How much frustration a ferromagnet on a bond-depleted simple cubic lattice survives, J = (J₁, −0.5, −1, −1)

Spins 1/2 sit on an infinite simple cubic lattice with 1/4 of its bonds removed. Its 3D cell has eight sites (A1 to A4, B1 to B4), and A4(1,0,0) is A4 shifted by (1,0,0) cells. Each cell's 18 bonds form four symmetry classes:
class 1, J₁ > 0: A1–A4(1,0,0), A2–A3 (making dimers)
class 2, J₂ = −0.5: B1–B3, B1–B3(1,0,0), B2–B4, B2–B4(0,−1,0) (making chains)
class 3, J₃ = −1: A1–A4, A1–A4(1,−1,0), A2–A3(1,0,0), A2–A3(0,−1,0) (making chains)
class 4, J₄ = −1: A1–B1, A1–B4(0,−1,−1), A2–B1, A2–B2, A3–B3, A3–B4, A4–B2(−1,0,−1), A4–B3 (making chains)
H = Σ J Sᵢ·Sⱼ counts each bond once, with ħ = 1. Bound J₁*, the largest J₁ at which the fully polarized state is a ground state.

Bounds are rounded outwards (lower ones down, upper ones up), and a tiny safety margin can shift even round values. Gaps come from the printed bounds.

Let p₁, p₂, p₃, p₄ average the singlet projector Π = 1/4 − S·S by class. A cell's energy exceeds the polarized state's by −2J₁p₁ + 2p₂ + 4p₃ + 8p₄. Three spins obey aΠ₁₂ + bΠ₂₃ ≥ Π₁₃/(1/a + 1/b) for a, b > 0, like conductances in series. The path A1–B4(0,−1,−1)–B2(0,0,−1)–A4(1,0,0) spans a class-1 bond. Sharing each ferromagnetic coupling among that path's symmetry copies gives 1 to its one class-2 bond and 2 to each of its two class-4 bonds. So J₁* ≥ 1/(1 + 2 × 1/2) = 1/2.

To test a magnon, tilt the spins by small angles proportional to u = 1, 8, −8, −1, 3, 3, −3, −3 on A1, A2, A3, A4, B1, B2, B3, B4, changing sign with each step along the first or second axis. A bond's Π is then proportional to (Δu)², and by class Σ(Δu)² is 256, 2 × 6² = 72, 2 × 2² = 8 and 4 × 2² + 4 × 5² = 116. So J₁* ≤ (0.5 × 72 + 8 + 116)/256 = 5/8 = 0.625.

Each of these optimized states lies below the polarized one for J₁ over its entry, by interval arithmetic.
state | J₁* ≤
16 unentangled spins, repeated by (1,1,0) (1,−1,0) (0,1,1), with p₁ = 0.11 | 0.679
one 16-site cluster, repeated by (1,1,0) (1,−1,0) (0,1,1), with p₁ = 0.19 | 0.679
one 16-site cluster joined by four 4-site gates, repeated by (1,1,0) (1,−1,0) (0,1,1), with p₁ = 0.21 | 0.679
A search for compact bound states of two, three or four magnons found none that beats one magnon.

Spread the coefficients of −2J₁p₁ + 2p₂ + 4p₃ + 8p₄ over a cluster to make an operator W, perhaps with added terms whose weights cancel over equivalent places. If W ≥ 0, then summing its symmetry copies shows that no state lies below the polarized one, so J₁* ≥ J₁. Here are five of 50 clusters tried with tuned weights, each the best trade-off of bound and simplicity in its size range:
I, a square with two of its ten neighbours: A1, B1, B3(1,0,0), A4(1,0,0), A4, A1(1,0,0)
II, A1 with its five neighbours and two further sites: A1, A4(1,0,0), A4, A4(1,−1,0), B1, B4(0,−1,−1), B2(0,0,−1), B3(1,0,0)
III, a class-2 bond with four of its six neighbours and four further sites: B1, B3, A1, A4, B1(−1,0,0), B3(1,0,0), A1(−1,0,0), A4(1,0,0), A2(−1,0,0), A3(1,0,0)
IV, a square with six of its ten neighbours and two further sites: A1, A4, B3, B1, A1(−1,0,0), A4(1,0,0), B1(−1,0,0), B3(1,0,0), B2(−1,0,−1), B4(0,−1,−1), B2(0,0,−1), B4(−1,−1,−1)
V, a square with eight of its ten neighbours and two further sites: A1, A4, B3, B1, A1(−1,0,0), A4(1,0,0), B1(−1,0,0), B3(1,0,0), A1(−1,1,0), A4(1,−1,0), B2(−1,0,−1), B4(0,−1,−1), B2(0,0,−1), B4(−1,−1,−1)
The table has the best J₁ at which a search by Newton's method certified each, to 0.001, with the number of free weights in brackets.
cluster | sites | equal weights | tuned weights | added pair terms | added four-site terms | gap relative to 0.625 | seconds
I | 6 | 0.499 | none free | none free | none free | 20% | 0.2
II | 8 | 0.499 | 0.499 (1) | 0.499 (3) | 0.499 (11) | 20% | 0.8
III | 10 | 0.333 | 0.499 (3) | 0.499 (6) | 0.499 (12) | 20% | 6
IV | 12 | 0.444 | 0.499 (5) | 0.499 (10) | not run | 20% | 5
V | 14 | 0.444 | 0.499 (6) | 0.499 (16) | not run | 20% | 15

At J₁ = 0.49, number the sites of I from 1 to 6 and share out these weights evenly:
Π, class 1, total −0.98: −0.98 over 1–4
Π, class 2, total 2: 2 over 2–3
Π, class 3, total 4: 4 over 1–5, 4–6
Π, class 4, total 8: 8 over 1–2, 3–4
Interval Cholesky factorization proves W ≥ 0.0088 outside the polarized multiplet, where it vanishes, so J₁* ≥ 0.49. The table's 0.499 comes from a separate certificate at that J₁, with equal weights.

No cluster here improves on the 0.5 found by hand. So 0.500 ≤ J₁* ≤ 0.625. No state tried beats the single magnon's 0.625, but the bounds leave room for one.